36 electrons in a two-dimensional parabolic dot

N = 36 electrons have H = Σ½(pᵢ² + rᵢ²) + ΣV(rᵢⱼ) on ℝ², in oscillator units, with V = 0.5/r for each of 630 pair distances r. The ratio of the oscillator length to the effective Bohr radius is thus 0.5. E is the ground-state energy.

Bounds are rounded outwards (lower ones down, upper ones up), and the constants in the tangent and Onsager bounds in the safe direction. Gaps come from the printed numbers.

Filling shells gives 2 × 1 + 4 × 2 + 6 × 3 + 8 × 4 + 10 × 5 + 6 × 6 = 146 for V = 0, of which 145 is internal. Keeping fractions x of the internal kinetic energy and y of the trap leaves 145√(xy).

Tangent: convexity in r² gives 1/r ≥ 3/(2 × 3.35) − r²/(2 × 3.35³). Over 630 pairs that uses 36 × 0.5/3.35³ ≤ 0.47879 of the trap, so E ≥ 1 + 145√0.52121 + 472.5/3.35, at least 246.72.

Pairs: give them 0.05 of the kinetic energy and 0.51 of the trap, as 0.1p²/36 + 0.51r²/72 + 0.5/r each. Its levels are certified to be at least 0.2363 if even and 0.2365 if odd, and the Young diagram [2¹⁸] allows the most even pairs, (630 − 288)/2 = 171. So E ≥ 1 + 145√(0.95 × 0.49) + 171 × 0.2363 + 459 × 0.2365 ≥ 248.89. Giving them everything, as Hall and Post do, yields 215.22.

Onsager: centre a countercharge 36 on the centre of mass, ρ = 0, with surface density ∝ √(4.3² − ρ²). In the plane its potential is at least 27π(1 − ρ²/36.98)/4.3, and its self-energy is 388.8π/4.3. Spreading each electron on a sphere of radius 4.3/√108 costs at most √108/4.3. As field energy is positive, ΣV + 0.53344 × ½Σρᵢ² ≥ 0.5 × (426.087 − 87.006) up to rounding, so E ≥ 1 + 145√0.46656 + 169.540, at least 269.58.

From above, average the C(12, 6) determinants of least quanta at internal frequency Ω. By relative quanta q, with 1/r in units of √(πΩ/2):
q | pairs | ⟨1/r⟩ | product
0 | 40.131 | 1 | 40.131
1 | 157.561 | 1/2 | 78.781
2 | 55.401 | 1/2 | 27.701
3 | 151.581 | 3/8 | 56.843
4 | 42.651 | 3/8 | 15.994
5 | 98.444 | 5/16 | 30.764
6 | 23.245 | 5/16 | 7.264
7 | 43.581 | 35/128 | 11.917
8 | 7.729 | 35/128 | 2.113
9 | 9.061 | 63/256 | 2.230
10 | 0.615 | 63/256 | 0.151
The sum is 273.889, so the energy is 1 + 72.5(Ω + 1/Ω) + 171.634√Ω, and Ω = 0.63 gives E ≤ 297.99.

Relative to the shift 297.99 − 146, the gaps are 34% for the tangent, 32% for pairs and 19% for Onsager, so 269.58 ≤ E ≤ 297.99.

For other N:
N | free | tangent point | tangent bound | radius | Onsager | Ω | upper
18 | 52 | 2.8 | 81.15 | 3.65 | 83.92 | 0.68 | 95.66
35 | 140 | 3.35 | 235.83 | 4.25 | 257.11 | 0.64 | 284.54
37 | 152 | 3.4 | 257.76 | 4.35 | 282.21 | 0.63 | 311.61
72 | 408 | 4.1 | 749.85 | 5.15 | 860.35 | 0.58 | 927.37